Bounds on LiHe₂H⁶⁺ (line, R = 0.8 bohr) carried over from other molecules

Two electrons move in the continuum around fixed nuclei: Li, He(1), He(2) and H lie on a line in that order, with spacing R, where R = 0.8. In atomic units Ĥ = h₁ + h₂ + 1/r₁₂, with h = −∇²/2 − 3/r_Li − 2/r_He(1) − 2/r_He(2) − 1/r_H. Energies omit the nuclear repulsion, 2/0.8 + 4/0.8 + 6/0.8 + 2/1.6 + 6/1.6 + 3/2.4 = 21.25. The point group is C∞v, of whose rotations about the z axis only multiples of 45° are used to sort the states. How well do certified results for other charges and sizes bound the energy E of its lowest singlet and triplet, with no new integral?

Bounds are rounded outwards (lower ones down, upper ones up), with L/κ and its weighted sum rounded down and the cost of missing charge up. Percentages come from the printed numbers.

Let another molecule have the certified lower bound L, and fit on some of these centres when enlarged κ times. Scaling gives κT − ΣZ/r + 1/r₁₂ ≥ L/κ with its charges Z, where T is the kinetic energy. From a library of solved molecules of comparable charge and size, a linear program picks some, with weights w that use no more repulsion than Ĥ has (Σw ≤ 1), and leave a share t = 1 − Σwκ ≥ 0 of T. If charges totalling z are missing once w is rounded down, they and tT are bounded like a hydrogenic atom, which costs z²/t for singlets and 5z²/(8t) for triplets. Then E is at least Σ wL/κ less that cost. Each row names a molecule, its charges and the centres that it is put on, and κ is the first two centres' distance here over that in the molecule (rounded up if irrational).

singlets of diatomics | L | κ | Z at Li | Z at He(1) | Z at He(2) | Z at H | L/κ | w
Li₂⁴⁺ (3, 3) on Li, He(1) | −13.512 | 0.8/1.25 = 0.64 | 3 | 3 | 0 | 0 | −21.113 | 0.306
Be₂⁶⁺ (4, 4) on Li, He(1) | −26.344 | 0.8/0.8 = 1 | 4 | 4 | 0 | 0 | −26.344 | 0.02
Be₂⁶⁺ (4, 4) on Li, He(2) | −20.757 | 1.6/1.5 = 16/15 | 4 | 0 | 4 | 0 | −19.460 | 0.117
Be₂⁶⁺ (4, 4) on He(1), H | −20.757 | 1.6/1.5 = 16/15 | 0 | 4 | 0 | 4 | −19.460 | 0.25
B₂⁸⁺ (5, 5) on Li, He(2) | −32.327 | 1.6/1.25 = 1.28 | 5 | 0 | 5 | 0 | −25.256 | 0.306
weighted sum |  | 18731/18750 | 2.996 | 1.998 | 1.998 | 1 | −21.8577 | 0.999

With z = 0.004 + 0.002 + 0.002 and t = 19/18750, E ≥ −21.8577 − 0.0632 = −21.9209.

singlets of up to three centres | L | κ | Z at Li | Z at He(1) | Z at He(2) | Z at H | L/κ | w
Li₂He⁶⁺ (3, 2, 3) on Li, He(1), H | −13.951 | 0.8/1 = 0.8 | 3 | 2 | 0 | 3 | −17.439 | 1/3
He₂H³⁺ (2, 1, 2) on Li, He(1), He(2) | −7.055 | 0.8/1.25 = 0.64 | 2 | 1 | 2 | 0 | −11.024 | 0.3125
Li₂He⁶⁺ (3, 2, 3) on Li, He(1), He(2) | −16.278 | 0.8/1 = 0.8 | 3 | 2 | 3 | 0 | −20.348 | 1/24
Be₂Li⁹⁺ (4, 3, 4) on Li, He(1), He(2) | −39.295 | 0.8/0.5 = 1.6 | 4 | 3 | 4 | 0 | −24.560 | 0.3125
weighted sum |  | 1 | 3 | 2 | 2 | 1 | −17.7809 | 1

No charge is missing, so E ≥ −17.7809.

singlets of up to four centres | L | κ | Z at Li | Z at He(1) | Z at He(2) | Z at H | L/κ | w
LiHe₂⁵⁺ (3, 2, 2) on Li, He(1), He(2) | −18.730 | 0.8/0.6 = 4/3 | 3 | 2 | 2 | 0 | −14.048 | 0.125
BeLiHe⁷⁺ (4, 3, 2) on Li, He(1), He(2) | −32.117 | 0.8/0.5 = 1.6 | 4 | 3 | 2 | 0 | −20.074 | 0.125
Be₂Li⁹⁺ (4, 3, 4) on Li, He(1), He(2) | −39.295 | 0.8/0.5 = 1.6 | 4 | 3 | 4 | 0 | −24.560 | 0.125
HeH₃³⁺ (2, 1, 1, 1) on Li, He(1), He(2), H | −5.633 | 0.8/1.5 = 8/15 | 2 | 1 | 1 | 1 | −10.562 | 0.25
LiHe₃⁷⁺ (3, 2, 2, 2) on Li, He(1), He(2), H | −15.999 | 0.8/1 = 0.8 | 3 | 2 | 2 | 2 | −19.999 | 0.375
weighted sum |  | 1 | 3 | 2 | 2 | 1 | −17.4754 | 1

No charge is missing, so E ≥ −17.4754. From above, the library's best singlet trial function for this shape, that of LiHeH₂⁵⁺ (3, 2, 1, 1) on Li, He(1), He(2), H, with κ = 1, has T ≤ 7.489, 1/r₁₂ ≤ 1.495 and Σ1/r ≥ 4.794 at Li, 3.586 at He(1), 1.687 at He(2) and 0.995 at H, so E ≤ 7.489 + (1.495 − 3·4.794 − 2·3.586 − 2·1.687 − 0.995) ≤ −16.939.

triplets of diatomics | L | κ | Z at Li | Z at He(1) | Z at He(2) | Z at H | L/κ | w
LiHe³⁺ (3, 2) on He(1), H | −8.111 | 1.6/2.5 = 0.64 | 0 | 3 | 0 | 2 | −12.674 | 0.471
BeLi⁵⁺ (4, 3) on He(1), Li | −19.152 | 0.8/0.8 = 1 | 3 | 4 | 0 | 0 | −19.152 | 0.026
BeLi⁵⁺ (4, 3) on Li, H | −14.909 | 2.4/2.5 = 0.96 | 4 | 0 | 0 | 3 | −15.531 | 0.019
Be₂⁶⁺ (4, 4) on Li, He(1) | −24.146 | 0.8/0.8 = 1 | 4 | 4 | 0 | 0 | −24.146 | 0.12
BBe⁷⁺ (5, 4) on Li, He(2) | −25.865 | 1.6/1.5 = 16/15 | 5 | 0 | 4 | 0 | −24.249 | 0.088
NC¹¹⁺ (7, 6) on Li, He(2) | −54.574 | 1.6/1 = 1.6 | 7 | 0 | 6 | 0 | −34.109 | 0.274
weighted sum |  | 37423/37500 | 2.992 | 1.997 | 1.996 | 0.999 | −21.1398 | 0.998

With z = 0.008 + 0.003 + 0.004 + 0.001 and t = 77/37500, E ≥ −21.1398 − 0.0780 = −21.2178.

triplets of up to three centres | L | κ | Z at Li | Z at He(1) | Z at He(2) | Z at H | L/κ | w
LiHe₂⁵⁺ (2, 2, 3) on H, He(2), Li | −11.418 | 0.8/1 = 0.8 | 3 | 0 | 2 | 2 | −14.273 | 0.09375
Li₃⁷⁺ (3, 3, 3) on Li, He(1), H | −17.913 | 0.8/0.8 = 1 | 3 | 3 | 0 | 3 | −17.913 | 13/48
He₂H³⁺ (2, 1, 2) on Li, He(1), He(2) | −6.900 | 0.8/1.25 = 0.64 | 2 | 1 | 2 | 0 | −10.782 | 0.3125
Li₃⁷⁺ (3, 3, 3) on Li, He(1), He(2) | −21.216 | 0.8/0.8 = 1 | 3 | 3 | 3 | 0 | −21.216 | 0.01
BeLiHe⁷⁺ (4, 2, 3) on Li, He(1), He(2) | −21.859 | 0.8/0.8 = 1 | 4 | 2 | 3 | 0 | −21.859 | 0.09375
Be₂Li⁹⁺ (4, 3, 4) on Li, He(1), He(2) | −36.181 | 0.8/0.5 = 1.6 | 4 | 3 | 4 | 0 | −22.614 | 0.21875
weighted sum |  | 2399/2400 | 2.99875 | 1.99875 | 1.99875 | 1 | −16.7672 | 2399/2400

With z = 0.00125 + 0.00125 + 0.00125 and t = 1/2400, E ≥ −16.7672 − 0.0211 = −16.7883.

triplets of up to four centres | L | κ | Z at Li | Z at He(1) | Z at He(2) | Z at H | L/κ | w
Be₂Li⁹⁺ (4, 3, 4) on Li, He(1), He(2) | −36.181 | 0.8/0.5 = 1.6 | 4 | 3 | 4 | 0 | −22.614 | 7/30
HeH₃³⁺ (2, 1, 1, 1) on Li, He(1), He(2), H | −5.392 | 0.8/1.5 = 8/15 | 2 | 1 | 1 | 1 | −10.110 | 0.2
He₃H⁵⁺ (2, 2, 2, 1) on Li, He(1), He(2), H | −12.717 | 0.8/0.8 = 1 | 2 | 2 | 2 | 1 | −12.717 | 1/30
LiHeH₂⁵⁺ (3, 1, 2, 1) on Li, He(1), He(2), H | −13.026 | 0.8/0.8 = 1 | 3 | 1 | 2 | 1 | −13.026 | 1/30
LiHeH₂⁵⁺ (3, 2, 1, 1) on Li, He(1), He(2), H | −13.425 | 0.8/0.8 = 1 | 3 | 2 | 1 | 1 | −13.425 | 4/15
LiHe₃⁷⁺ (3, 2, 2, 2) on Li, He(1), He(2), H | −15.513 | 0.8/1 = 0.8 | 3 | 2 | 2 | 2 | −19.392 | 7/30
weighted sum |  | 1 | 3 | 2 | 2 | 1 | −16.2615 | 1

No charge is missing, so E ≥ −16.2615. From above, the library's best triplet trial function for this shape, that of LiHeH₂⁵⁺ (3, 1, 2, 1) on Li, He(1), He(2), H, with κ = 1, has T ≤ 7.487, 1/r₁₂ ≤ 0.677 and Σ1/r ≥ 3.701 at Li, 2.661 at He(1), 2.907 at He(2) and 1.608 at H, so E ≤ 7.487 + (0.677 − 3·3.701 − 2·2.661 − 2·2.907 − 1.608) ≤ −15.683.

Solving this system directly shows the losses. In brackets is each bound's distance from the direct upper bound, relative to the ionization energy (the ion's ground energy, from a separate trial function, less this level's upper bound: −9.298 + 17.130 = 7.832 for ¹Σ⁺, −9.298 + 15.939 = 6.641 for ³Σ⁺):

spin | direct enclosure | direct, without electron repulsion | carried lower bounds | carried upper bound
singlet | [−17.130790, −17.130612] | −18.606 (19%) | −21.9209 (61%), −17.7809 (8.3%), −17.4754 (4.4%) | −16.939 (2.4%)
triplet | [−15.940033, −15.939866] | −16.778 (13%) | −21.2178 (79%), −16.7883 (13%), −16.2615 (4.8%) | −15.683 (3.9%)

The carried bounds alone put the triplet at least 0.6775 above the singlet.